Lower bounds from smaller clusters, for charges (−2, +2, +1, −1, −1) of masses (3, 1.5, 1.5, 1, 1) in a plane

Five point charges move in a continuous plane, with H = Σ pᵢ²/2mᵢ + Σᵢ<ⱼ qᵢqⱼ/rᵢⱼ and ħ = 1. Particles 1 to 5 have charges −2, +2, +1, −1, −1 and masses 3, 1.5, 1.5, 1, 1. E is the bottom of the spectrum, at zero total momentum, with identical particles symmetric in space. Labels such as 12 name groups of particles. Bound E by splitting H.

Bounds are rounded outwards (lower ones down, upper ones up). Gaps, and percentages of them, come from the printed numbers.

If H is split into pieces, E is at least the sum of their ground energies. An attraction −g/r with kinetic energy νk²/2, where the momentum k is conjugate to the separation, has the ground energy −2g²/ν. An isolated pair has ν = 1/mᵢ + 1/mⱼ:
attracting pairs | g | ν | energy alone
12 | 4 | 1 | −32
13 | 2 | 1 | −8
24, 25 | 2 | 5/3 | −4.8
34, 35 | 1 | 5/3 | −1.2

Drop the repulsions (14, 15, 23, 45) and divide each particle's kinetic energy equally among its attractions. Rounded down, the pairs get ν₁₂ = ν₁₃ = 7/18; ν₂₄ = ν₂₅ = ν₃₄ = ν₃₅ = 13/18, so E ≥ −2[16/(7/18) + 4/(7/18) + 2 × 4/(13/18) + 2 × 1/(13/18)] ≥ −130.55. Better, particle 1 gives all to 12; 2 gives all to 12; 3 gives all to 13; 4 gives 0.67 to 24 and 0.33 to 34; 5 gives 0.67 to 25 and 0.33 to 35. Then ν₁₂ = 1; ν₁₃ = 2/3; ν₂₄ = ν₂₅ = 0.67; ν₃₄ = ν₃₅ = 0.33, and E ≥ −2[16/1 + 4/(2/3) + 2 × 4/0.67 + 2 × 1/0.33] ≥ −80.01.

At zero total momentum p₁ can be eliminated, and any combination Σcₙpₙ with cⱼ − cᵢ = 1 (and c₁ = 0) is conjugate to the separation of i and j. A semidefinite program picks
k₁₂ = p₂ + 0.29p₃ + 0.43p₄ + 0.43p₅, ν₁₂ = 0.954
k₁₃ = 0.11p₂ + p₃ + 0.3p₄ + 0.3p₅, ν₁₃ = 0.772
k₂₄ = −0.12p₂ + 0.1p₃ + 0.88p₄ + 0.05p₅, ν₂₄ = 1.045
k₂₅ = −0.12p₂ + 0.1p₃ + 0.05p₄ + 0.88p₅, ν₂₅ = 1.045
k₃₄ = 0.02p₂ − 0.32p₃ + 0.68p₄ − 0.02p₅, ν₃₄ = 0.57
k₃₅ = 0.02p₂ − 0.32p₃ − 0.02p₄ + 0.68p₅, ν₃₅ = 0.57
To three decimals, Σνk² is 0.994p₂² + 0.99p₃² + 1.322p₄² + 1.322p₅² + 0.658p₂·p₃ + 0.653p₂·p₄ + 0.653p₂·p₅ + 0.655p₃·p₄ + 0.655p₃·p₅ + 0.645p₄·p₅, and twice the kinetic energy is p₂² + p₃² + 1.333p₄² + 1.333p₅² + 0.667p₂·p₃ + 0.667p₂·p₄ + 0.667p₂·p₅ + 0.667p₃·p₄ + 0.667p₃·p₅ + 0.667p₄·p₅. Unrounded, the latter minus the former is positive semidefinite. So E ≥ −2[16/0.954 + 4/0.772 + 2 × 4/1.045 + 2 × 1/0.57] ≥ −66.24.

A triple can also keep part of a repulsion. Each takes a positive part of the kinetic form, which fixes its three ν (rounded here, with their shares of the isolated values; the rest of each is spent in triples that lack that pair). Its energy is at least inf (hφ)/φ for its Hamiltonian h and any φ > 0 (Barta). Here log φ is a polynomial of 255 terms in compactified distances, and Bernstein expansions verify the infimum. With optimized shares:
123: potential −1.72/r₁₂ − 2/r₁₃ + 2/r₂₃, with ν₁₂ = 0.4269 (43%), ν₁₃ = 0.7607 (76%), ν₂₃ = 0.5637 (42%). Its pair 12 alone would have −13.86, and the triple is above −14.123.
124 (and likewise 125): potential −1.14/r₁₂ − 2/r₂₄ + 2/r₁₄, with ν₁₂ = 0.2864 (29%), ν₂₄ = 0.9679 (58%), ν₁₄ = 0.4998 (37%). Its pair 12 alone would have −9.075, and the triple is above −9.264.
345: potential −1/r₃₄ − 1/r₃₅ + 1/r₄₅, with ν₃₄ = 1.118 (67%), ν₃₅ = 1.118 (67%), ν₄₅ = 0.841 (42%). Its pair 34 alone would have −1.789, and the triple is above −2.045.
No attraction goes to 245, 134, 135, 234 or 235. So E ≥ −14.123 − 2 × 9.264 − 2.045 ≥ −34.70.

From above, 300 correlated Gaussians give E ≤ −33.39, in ball arithmetic. Relative to that energy:
pieces | E ≥ | gap | seconds
pairs, equal shares | −130.55 | 291% | –
pairs, tuned shares | −80.01 | 140% | –
pairs, mixed momenta | −66.24 | 98% | 0.05
triples | −34.70 | 3.9% | 150
Thus −34.70 ≤ E ≤ −33.39, from the row for triples. Triples close 96% of the gap that pairs leave.

The rest is uncertified. The triples' own trial energies add up to −34.38, so up to about 24% of their gap comes from bounding them, and the rest from the splitting. With the repulsions dropped, the best triples would give about −64.2. In the Gaussian state the repulsion is 3.78 (14, 15), 2.50 (23) and 0.749 (45), or 21% of the pairs' gap of 32.85. Each triple's mean in that state exceeds its bound. The last column is the loss, relative to |E|, of the best splitting without that triple and its copies.
triple | mean | excess, over all copies | loss without it
123 | −13.777 | 0.346 | 23%
124 (×2) | −8.932 | 0.664 | 31%
345 | −1.751 | 0.294 | 4.4%

The relaxations' optimal ⟨1/r⟩, beside the Gaussian state's:
pairs | coupling | pairs' optimum | triples' optimum | Gaussians
12 | −4 | 16.8 | 15 | 15.9
13 | −2 | 10.4 | 3.3 | 1.38
14, 15 | +2 | dropped | 1.7 | 0.946
23 | +2 | dropped | 2.3 | 1.25
24, 25 | −2 | 7.66 | 2.2 | 0.988
34, 35 | −1 | 7.02 | 2.6 | 1.74
45 | +1 | dropped | 1.1 | 0.749